⁶³Ga in the p3/2–f5/2–p1/2–g9/2 shell model with a surface delta force

⁶³Ga is modelled as three protons and four neutrons outside an inert ⁵⁶Ni core, in the finite basis of the orbits 1p3/2, 0f5/2, 1p1/2 and 0g9/2 at ε = 0, 0.8, 1.1 and 3.5 MeV. They interact only through the surface delta force −4πA δ(Ω₁₂), with all radial integrals set to 1 and A = 0.4 MeV. Bound the ground-state energy E, the lowest of 810,367 levels.

Bounds are rounded outwards (lower ones down, upper ones up). Gaps come from the printed numbers, and each set of other percentages is rounded to sum to 100%, counting any unlisted rest.

Some diagonal elements of the interaction V, in MeV:
p3/2–p3/2, J = 0…3: −0.80, −0.48, −0.16, −0.48
p3/2–f5/2, J = 1…4: −1.44, −0.57, −0.30, −0.57 (T = 0) and 0, −0.14, 0, −0.46 (T = 1)
f5/2–f5/2, J = 0…5: −1.20, −0.65, −0.27, −0.37, −0.11, −0.57
Between J = 0 pairs in p3/2, f5/2, p1/2, g9/2, V ≈ [−0.80, −0.98, −0.57, −1.26; −0.98, −1.20, −0.69, −1.55; −0.57, −0.69, −0.40, −0.89; −1.26, −1.55, −0.89, −2.00].

Average over all determinants of protons (p3/2)³, neutrons (p3/2)⁴. Pair counts times means of the unrounded V, isospin 0 then 1, are 7.5·(−0.480) + 13.5·(−0.267) for p3/2–p3/2. With Σε = 0, this centroid, which E can't exceed, is about −7.20.

H is the sum over 21 pairs of V + (ε₁ + ε₂)/6, whose lowest eigenvalues, with their (J, T), are at least −3.819 (0⁺, 1), −2.746 (1⁺, 0), −1.468 (2⁺, 1) and −1.438 (1⁺, 0). So E ≥ 21·(−3.819) ≥ −80.20. By Sasaki's bound one pair state holds at most (7 − 1)/2 = 3 pairs, so filling the multiplets gives E ≥ 9·(−3.819) + 9·(−2.746) + 3·(−1.468) ≥ −63.49.

Minimizing ⟨H⟩ over two-body density matrices that obey necessary conditions gives a lower bound. Coupled to good angular momentum, the matrix has 133 entries, with ⟨T²⟩ ≥ 3/4. D, Q and G require ⟨O†O⟩ ≥ 0 for O = aa, a†a† and a†a, and T1 and T2 require ⟨O†O + OO†⟩ ≥ 0 for a†a†a† and a†a†a, in blocks labelled by the rank, parity and isospin of O. Where a row's optimum clearly violates a block not yet imposed, one is named.
conditions | blocks, largest size | E ≥ | gap | violated eigenvalue | time
D | 26, 6 | −80.20 | 970% | G(1⁺, 0): −1.0 | 60 ms
DQ | 52, 6 | −80.20 | 970% | G(1⁺, 0): −1.0 | 0.1 s
DG | 58, 9 | −20.94 | 101% | T2(3/2⁻, 1/2): −0.12 | 0.2 s
DQG | 84, 9 | −20.94 | 101% | T2(3/2⁻, 1/2): −0.12 | 0.3 s
+T1 | 130, 34 | −20.94 | 101% | T2(3/2⁻, 1/2): −0.12 | 1 s
+T2 | 181, 102 | −17.53 | 51% | – | 12 s
From above, Hartree–Fock (0.4 s) gives −10.53 and diagonalization in the better parity sector (405,940 states, 76 s) gives −14.02. So −17.53 ≤ E ≤ −14.02 MeV, with the lower bound from the +T2 row, whose own certificate isn't printed. Gaps to that upper bound are shares of 6.82 MeV, the trial state's gain below the centroid.

In the trial state, the DQG certificate's squares make up its gap of 6.92 MeV (G 70%, D 30%). Of its 32 G blocks, these matter most. Listed, from unrounded values, are the lowest eigenvalue at the DQ optimum, the MeV lost if the block is dropped, its squares' value in the trial state, and the main transitions in its leading square.
block | eigenvalue | loss | value | transitions
(1⁺, 0) | −1.04 | 5.5 | 0.82 | 96% g9/2→g9/2
(1⁺, 1) | −0.21 | 1.8 | 1.25 | 46% g9/2→g9/2, 14% f5/2→f5/2, 13% f5/2→p3/2
(3⁺, 0) | −1.04 | 1.1 | 0.83 | 93% g9/2→g9/2, 4% f5/2→f5/2
(2⁺, 0) | −0.97 | 0.66 | 0.63 | 29% f5/2→p3/2, 21% p3/2→f5/2, 17% f5/2→p1/2
(3⁻, 0) | −0.79 | 0.55 | 0.26 | 61% g9/2→p3/2, 18% g9/2→f5/2, 16% p3/2→g9/2
(5⁻, 0) | −0.79 | 0.34 | 0.16 | 58% g9/2→p1/2, 18% g9/2→f5/2, 14% p1/2→g9/2
(7⁻, 0) | −0.74 | 0.14 | 0.06 | 80% g9/2→f5/2, 20% f5/2→g9/2
(4⁻, 0) | −0.79 | 0.086 | 0.11 | 79% g9/2→p3/2, 10% p3/2→g9/2, 7% g9/2→f5/2

The orbits' occupations (uncertified), and the number of pairs in the fullest J = 0 isotriplet, with I the total spin:
optimum | p3/2 | f5/2 | p1/2 | g9/2 | pairs | ⟨I²⟩
DQ | 1.67 | 2.19 | 0.69 | 2.45 | 21.00 | −432.6
DQG | 2.17 | 2.68 | 1.09 | 1.06 | 2.55 | 0.04
+T1 | 2.17 | 2.68 | 1.09 | 1.06 | 2.55 | 0.04
+T2 | 2.92 | 2.29 | 0.93 | 0.86 | 2.15 | 1.8
Hartree–Fock | 3.11 | 2.84 | 1.06 | 0 | 0.84 | 23.7
diagonalization | 3.21 | 2.44 | 0.86 | 0.49 | 1.84 | 3.8

With ⟨H⟩ ≤ −14.02 added, the last rung proves that the lowest state has, on average, 0.44 to 5.70 nucleons in p3/2, 0.28 to 5.18 in f5/2, 0.00 to 2.93 in p1/2 and 0.00 to 2.93 in g9/2. So p3/2 holds at least 1.30 fewer than the 7 of simple filling.